A relativistic kinetic energy with a quadratic-plus-quartic potential in two dimensions

(a) A particle in two dimensions has H = √(p² + M²) + V with M = 0 and V = r⁴/2 + r²/2 (ħ = c = 1). Enclose its lowest energy E₀.
(b) As in (a), with M = 1.
(c) As in (a), with M = 2.

Bounds are rounded outwards (lower ones down, upper ones up). Gaps and percentages come from the rounded numbers as printed.

(a) As e^(−t|p|) preserves positivity, Barta's |p| ≥ (|p|φ)/φ holds for φ > 0. On the Poisson kernel b(b² + r²)^(−3/2), and on its integral over b, |p| acts as −∂/∂b.

φ = (1/4 + r²)^(−1/2) gives |p| ≥ (1/2)/(1/4 + r²). With U = V + (1/2)/(1/4 + r²),
  (4r² + 1)(U − 1) = 2r⁶ + 5r⁴/2 − 7r²/2 + 1 = (r² − 1/2)²(2r² + 4) + r⁴/2 ≥ 0
so E₀ ≥ 1.

φ = (16/9 + r²)^(−3/2) gives |p| ≥ (8/3 − 3r²/4)/(16/9 + r²). With U = V + (8/3 − 3r²/4)/(16/9 + r²),
  (9r² + 16)(U − 27/20) = 9r⁶/2 + 25r⁴/2 − 109r²/10 + 12/5 = (r² − 2/5)²(9r²/2 + 15) + 11r⁴/10 + 19r²/50 ≥ 0
so E₀ ≥ 27/20 = 1.35.

Upper bound. The state ψ = e^(−a²r²/2) has ⟨H⟩ = √π·a/2 + 1/a⁴ + 1/(2a²). That is least near a = 1.47, and a = 3/2 gives E₀ ≤ 3√π/4 + 16/81 + 2/9 = 34/81 + 3√π/4 < 1.750.

So 1.350 ≤ E₀ ≤ 1.750, a gap of 23% of the height above M + min V (1.75). Numerically (uncertified) E₀ ≈ 1.7466. On the same scale the lower bounds 1.000 and 1.350 miss it by 43% and 23%, and the upper by 0.19%.

(b) By Cauchy–Schwarz, √(p² + M²) ≥ k|p| + M√(1 − k²) for 0 ≤ k ≤ 1.

φ = (1/4 + r²)^(−1/2) gives |p| ≥ (1/2)/(1/4 + r²). With k = 3/5 and U = V + (3/5)((1/2)/(1/4 + r²)),
  (4r² + 1)(U − 17/24) = 2r⁶ + 5r⁴/2 − 7r²/3 + 59/120 = (r² − 1/3)²(2r² + 23/6) + 71/1080 ≥ 0
so E₀ ≥ 17/24 + 4/5 = 181/120 > 1.50.

φ = (1 + r²)^(−3/2) gives |p| ≥ (2 − r²)/(1 + r²). With k = 4/5 and U = V + (4/5)((2 − r²)/(1 + r²)),
  (r² + 1)(U − 7/6) = r⁶/2 + r⁴ − 22r²/15 + 13/30 = (r² − 1/2)²(r²/2 + 959/720) + (121/720)(r² − 17/22)² ≥ 0
so E₀ ≥ 7/6 + 3/5 = 53/30 > 1.76.

Upper bound. The state ψ = e^(−a²r²/2) has ⟨H⟩ ≤ √(a² + 1) + 1/a⁴ + 1/(2a²), by concavity of the root. That is least near a = 1.50, and a = 3/2 gives E₀ ≤ √13/2 + 16/81 + 2/9 = 34/81 + √13/2 < 2.23.

So 1.76 ≤ E₀ ≤ 2.23, a gap of 42% of the height above M + min V (1.13). Numerically (uncertified) E₀ ≈ 2.133. On the same scale the lower bounds 1.50 and 1.76 miss it by 56% and 33%, and the upper by 8.6%.

(c) φ = (1/4 + r²)^(−1/2) gives |p| ≥ (1/2)/(1/4 + r²). With k = 5/13 and U = V + (5/13)((1/2)/(1/4 + r²)),
  (4r² + 1)(U − 17/32) = 2r⁶ + 5r⁴/2 − 13r²/8 + 99/416 = (r² − 1/4)²(2r² + 7/2) + 1/52 ≥ 0
so E₀ ≥ 17/32 + 24/13 = 989/416 > 2.377.

φ = (1 + r²)^(−3/2) gives |p| ≥ (2 − r²)/(1 + r²). With k = 3/5 and U = V + (3/5)((2 − r²)/(1 + r²)),
  (r² + 1)(U − 24/25) = r⁶/2 + r⁴ − 53r²/50 + 6/25 = (1/2)r²(r² − 1/2)² + (3/2)(r² − 2/5)² + 3r²/200 ≥ 0
so E₀ ≥ 24/25 + 8/5 = 64/25 = 2.56.

Upper bound. The state ψ = e^(−a²r²/2) has ⟨H⟩ ≤ √(a² + 4) + 1/a⁴ + 1/(2a²), by concavity of the root. That is least near a = 1.60, and a = 5/3 gives E₀ ≤ √61/3 + 81/625 + 9/50 = 387/1250 + √61/3 < 2.914.

So 2.560 ≤ E₀ ≤ 2.914, a gap of 41% of the height above M + min V (0.866). Numerically (uncertified) E₀ ≈ 2.8662. On the same scale the lower bounds 2.377 and 2.560 miss it by 56% and 35%, and the upper by 5.5%.